Bounds on Be₂Li⁹⁺ (line, R = 0.5 bohr) carried over from other molecules

Two electrons move in the continuum around fixed nuclei: Be(1), Be(2) and Li lie on a line in that order, with spacing R, where R = 0.5. In atomic units Ĥ = h₁ + h₂ + 1/r₁₂, with h = −∇²/2 − 4/r_Be(1) − 4/r_Be(2) − 3/r_Li. Energies omit the nuclear repulsion, 12/0.5 + 16/0.5 + 12/1 = 68. The point group is C∞v, of whose rotations about the z axis only multiples of 45° are used to sort the states. How well do certified results for other charges and sizes bound the energy E of its lowest singlet and triplet, with no new integral?

Bounds are rounded outwards (lower ones down, upper ones up), with L/κ and its weighted sum rounded down and the cost of missing charge up. Percentages come from the printed numbers.

Let another molecule have the certified lower bound L, and fit on some of these centres when enlarged κ times. Scaling gives κT − ΣZ/r + 1/r₁₂ ≥ L/κ with its charges Z, where T is the kinetic energy. From a library of solved molecules of comparable charge and size, a linear program picks some, with weights w that use no more repulsion than Ĥ has (Σw ≤ 1), and leave a share t = 1 − Σwκ ≥ 0 of T. If charges totalling z are missing once w is rounded down, they and tT are bounded like a hydrogenic atom, which costs z²/t for singlets and 5z²/(8t) for triplets. Then E is at least Σ wL/κ less that cost. Each row names a molecule, its charges and the centres that it is put on, and κ is the first two centres' distance here over that in the molecule (rounded up if irrational).

singlets of diatomics | L | κ | Z at Be(1) | Z at Be(2) | Z at Li | L/κ | w
BBe⁷⁺ (5, 4) on Be(2), Be(1) | −37.206 | 0.5/0.6 = 5/6 | 4 | 5 | 0 | −44.648 | 0.396
BBe⁷⁺ (5, 4) on Be(2), Li | −37.206 | 0.5/0.6 = 5/6 | 0 | 5 | 4 | −44.648 | 0.28
N₂¹²⁺ (7, 7) on Be(1), Li | −65.942 | 1/0.8 = 1.25 | 7 | 0 | 7 | −52.754 | 0.169
ON¹³⁺ (8, 7) on Be(2), Be(1) | −99.721 | 0.5/0.4 = 1.25 | 7 | 8 | 0 | −79.777 | 0.076
F₂¹⁶⁺ (9, 9) on Be(1), Li | −110.990 | 1/0.6 = 5/3 | 9 | 0 | 9 | −66.594 | 0.076
weighted sum |  | 0.99625 | 3.983 | 3.988 | 2.987 | −50.2217 | 0.997

With z = 0.017 + 0.012 + 0.013 and t = 0.00375, E ≥ −50.2217 − 0.4704 = −50.6921.

singlets of up to three centres | L | κ | Z at Be(1) | Z at Be(2) | Z at Li | L/κ | w
Li₂He⁶⁺ (3, 3, 2) on Be(1), Be(2), Li | −23.957 | 0.5/0.6 = 5/6 | 3 | 3 | 2 | −28.749 | 2/9
Li₃⁷⁺ (3, 3, 3) on Be(1), Be(2), Li | −22.936 | 0.5/0.8 = 0.625 | 3 | 3 | 3 | −36.698 | 4/27
Be₂H⁷⁺ (4, 4, 1) on Be(1), Be(2), Li | −35.635 | 0.5/0.5 = 1 | 4 | 4 | 1 | −35.635 | 7/27
B₃¹³⁺ (5, 5, 5) on Be(1), Be(2), Li | −73.053 | 0.5/0.4 = 1.25 | 5 | 5 | 5 | −58.443 | 10/27
weighted sum |  | 1 | 4 | 4 | 3 | −42.7097 | 1

No charge is missing, so E ≥ −42.7097. From above, the library's best singlet trial function for this shape, that of Li₂He⁶⁺ (3, 3, 2) on Be(1), Be(2), Li, with κ = 5/6, has T ≤ 10.874, 1/r₁₂ ≤ 1.875 and Σ1/r ≥ 4.437 at Be(1), 5.849 at Be(2) and 2.922 at Li, so E ≤ 10.874/(5/6)² + (1.875 − 4·4.437 − 4·5.849 − 3·2.922)/(5/6) ≤ −41.983.

triplets of diatomics | L | κ | Z at Be(1) | Z at Be(2) | Z at Li | L/κ | w
BBe⁷⁺ (5, 4) on Be(2), Be(1) | −32.201 | 0.5/0.6 = 5/6 | 4 | 5 | 0 | −38.642 | 0.396
BBe⁷⁺ (5, 4) on Be(2), Li | −32.201 | 0.5/0.6 = 5/6 | 0 | 5 | 4 | −38.642 | 0.28
N₂¹²⁺ (7, 7) on Be(1), Li | −65.329 | 1/0.8 = 1.25 | 7 | 0 | 7 | −52.264 | 0.169
ON¹³⁺ (8, 7) on Be(2), Be(1) | −88.512 | 0.5/0.4 = 1.25 | 7 | 8 | 0 | −70.810 | 0.076
F₂¹⁶⁺ (9, 9) on Be(1), Li | −109.465 | 1/0.6 = 5/3 | 9 | 0 | 9 | −65.679 | 0.076
weighted sum |  | 0.99625 | 3.983 | 3.988 | 2.987 | −45.3278 | 0.997

With z = 0.017 + 0.012 + 0.013 and t = 0.00375, E ≥ −45.3278 − 0.2940 = −45.6218.

triplets of up to three centres | L | κ | Z at Be(1) | Z at Be(2) | Z at Li | L/κ | w
Li₂He⁶⁺ (3, 3, 2) on Be(1), Be(2), Li | −20.683 | 0.5/0.6 = 5/6 | 3 | 3 | 2 | −24.820 | 2/9
Li₃⁷⁺ (3, 3, 3) on Be(1), Be(2), Li | −21.216 | 0.5/0.8 = 0.625 | 3 | 3 | 3 | −33.946 | 4/27
Be₂H⁷⁺ (4, 4, 1) on Be(1), Be(2), Li | −29.854 | 0.5/0.5 = 1 | 4 | 4 | 1 | −29.854 | 7/27
B₃¹³⁺ (5, 5, 5) on Be(1), Be(2), Li | −65.605 | 0.5/0.4 = 1.25 | 5 | 5 | 5 | −52.484 | 10/27
weighted sum |  | 1 | 4 | 4 | 3 | −37.7231 | 1

No charge is missing, so E ≥ −37.7231. From above, the library's best triplet trial function for this shape, that of Li₂He⁶⁺ (3, 3, 2) on Be(1), Be(2), Li, with κ = 5/6, has T ≤ 12.378, 1/r₁₂ ≤ 1.159 and Σ1/r ≥ 4.495 at Be(1), 4.724 at Be(2) and 3.279 at Li, so E ≤ 12.378/(5/6)² + (1.159 − 4·4.495 − 4·4.724 − 3·3.279)/(5/6) ≤ −36.840.

Solving this system directly shows the losses. In brackets is each bound's distance from the direct upper bound, relative to the ionization energy (the ion's ground energy, from a separate trial function, less this level's upper bound: −22.360 + 42.186 = 19.826 for ¹Σ⁺, −22.360 + 37.063 = 14.703 for ³Σ⁺):

spin | direct enclosure | direct, without electron repulsion | carried lower bounds | carried upper bound
singlet | [−42.186985, −42.186873] | −44.742 (13%) | −50.6921 (43%), −42.7097 (2.6%) | −41.983 (1.0%)
triplet | [−37.063863, −37.063643] | −38.578 (10%) | −45.6218 (58%), −37.7231 (4.5%) | −36.840 (1.5%)

The carried bounds alone put the triplet at least 4.2599 above the singlet.